The total spin of the ground state of a Heisenberg magnet on a square pyramid

Site i has spin sᵢ and spin vector Sᵢ (ħ = 1). How large can the total spin of a ground state be, and how much does a larger spin cost?
  (a) H = 5S₁·S₂ + 5S₁·S₄ + S₁·S₅ + 5S₂·S₃ + S₂·S₅ + 5S₃·S₄ + S₃·S₅ + S₄·S₅, with all spins 3/2
  (b) H = 3S₁·S₂ + 2S₁·S₄ − S₁·S₅ + 2S₂·S₃ + 2S₂·S₅ + 3S₃·S₄ − S₃·S₅ + 2S₄·S₅, with spin 1 on sites 1, 2, 3 and 4; 1/2 on site 5

(a) First take the state with
  S₁ + S₃ (spin 3) and S₂ + S₄ (spin 3) coupled to spin 0, with scalar product −12
  S₅ᶻ = 3/2
In a group of sites at its largest spin p, Sᵢ acts as sᵢ/p times the group's spin, and an inner bond gives sᵢsⱼ. A bond between separate factors of the state gives ⟨Sᵢᶻ⟩⟨Sⱼᶻ⟩. This gives ⟨H⟩ = 5·(−3) + 5·(−3) + 5·(−3) + 5·(−3) = −60.

Over all pairs of a group with total spin S, Σ Sᵢ·Sⱼ = [S(S+1) − Σ sᵢ(sᵢ+1)]/2. Two groups of sites whose spins add up to p and q have, at total spin S, a scalar product of at least [S(S+1) − p(p+1) − q(q+1)]/2. When a block's field μ equals one of its allowed values of S, S(S+1)/2 − μS is least there. A multiplet of spin 5/2 or more has a member with Σᵢ Sᵢᶻ ≥ 5/2. On it, write H as the sum of the left sides in
  2(−S₅ᶻ) ≥ −3
  (9/2)[(S₁ + S₃)·(S₂ + S₄) − (S₁ + S₂ + S₃ + S₄)ᶻ] ≥ (9/2)[(2 − 2·12)/2 − 1] = −54
  (1/2)[S₁·S₂ + S₁·S₅ + S₂·S₅ − (5/2)(S₁ + S₂ + S₅)ᶻ] ≥ (1/2)[(35/4 − 3·(15/4))/2 − 25/4] = −15/4
  (1/2)[S₁·S₄ + S₁·S₅ + S₄·S₅ − (5/2)(S₁ + S₄ + S₅)ᶻ] ≥ −15/4
  (1/2)[S₂·S₃ + S₂·S₅ + S₃·S₅ − (5/2)(S₂ + S₃ + S₅)ᶻ] ≥ −15/4
  (1/2)[S₃·S₄ + S₃·S₅ + S₄·S₅ − (5/2)(S₃ + S₄ + S₅)ᶻ] ≥ −15/4
  7Σᵢ Sᵢᶻ ≥ 35/2
The shared terms add up: −2 − (1/2)·(5/2) − (1/2)·(5/2) − (1/2)·(5/2) − (1/2)·(5/2) + 7 = 0 for S₅ᶻ; 9/2 + 1/2 = 5 for S₁·S₂, S₁·S₄, S₂·S₃, S₃·S₄; −9/2 − (1/2)·(5/2) − (1/2)·(5/2) + 7 = 0 for S₁ᶻ, S₃ᶻ, S₂ᶻ, S₄ᶻ; 1/2 + 1/2 = 1 for S₁·S₅, S₂·S₅, S₄·S₅, S₃·S₅. So its energy is at least −109/2 = −54.5.

Every ground state therefore has spin at most 3/2, and reaching spin 5/2 costs at least −109/2 + 60 = 11/2 = 5.5. Numerically (uncertified) the two energies are −60.000 and −53.500, so that is 85% of the true cost.

(b) First take the state with
  S₁ + S₃ + S₅ (spin 5/2) and S₂ + S₄ (spin 2) coupled to spin 1/2 up, with scalar product −7 and ⟨S₁ᶻ⟩ = ⟨S₃ᶻ⟩ = 7/15, ⟨S₂ᶻ⟩ = ⟨S₄ᶻ⟩ = −1/3, ⟨S₅ᶻ⟩ = 7/30
The moments follow from a rule: if spins p and q are coupled to total spin S with Sᶻ = S, the first has the mean z component [S(S+1) + p(p+1) − q(q+1)]/(2S + 2). This gives ⟨H⟩ = 3·(−7/5) + 2·(−7/5) − 1/2 + 2·(−7/5) + 2·(−7/10) + 3·(−7/5) − 1/2 + 2·(−7/10) = −89/5 = −17.8.

A multiplet of spin 3/2 or more has a member with Σᵢ Sᵢᶻ ≥ 3/2. On it, write H as the sum of the left sides in
  −S₁·S₅ ≥ −1/2
  −S₃·S₅ ≥ −1/2
  (1/3)[S₁·S₂ − (S₁ + S₂)ᶻ] ≥ (1/3)[(2 − 2·2)/2 − 1] = −2/3
  (1/3)[S₃·S₄ − (S₃ + S₄)ᶻ] ≥ −2/3
  (2/3)[S₂·(S₁ + S₅) − (3/2)(S₁ + S₂ + S₅)ᶻ] ≥ (2/3)[(15/4 − 2 − 15/4)/2 − 9/4] = −13/6
  (2/3)[S₄·(S₃ + S₅) − (3/2)(S₃ + S₄ + S₅)ᶻ] ≥ −13/6
  (2/3)[(S₁ + S₃)·(S₂ + S₄) − (S₁ + S₂ + S₃ + S₄)ᶻ] ≥ (2/3)[(2 − 2·6)/2 − 1] = −4
  (4/3)[(S₂ + S₄)·(S₁ + S₃ + S₅) − (3/2)(S₁ + S₂ + S₃ + S₄ + S₅)ᶻ] ≥ (4/3)[(15/4 − 6 − 35/4)/2 − 9/4] = −31/3
  4Σᵢ Sᵢᶻ ≥ 6
Here 1/3 + 2/3 + 2/3 + 4/3 = 3 for S₁·S₂, S₃·S₄; −1/3 − (2/3)·(3/2) − 2/3 − (4/3)·(3/2) + 4 = 0 for S₁ᶻ, S₂ᶻ, S₃ᶻ, S₄ᶻ; 2/3 + 4/3 = 2 for S₂·S₅, S₄·S₅, S₁·S₄, S₂·S₃; −(2/3)·(3/2) − (2/3)·(3/2) − (4/3)·(3/2) + 4 = 0 for S₅ᶻ. So its energy is at least −15.

Every ground state therefore has spin 1/2, and reaching spin 3/2 costs at least −15 + 89/5 = 14/5 = 2.8. Numerically the two energies are −17.941 and −14.321, so that is 77% of the true cost.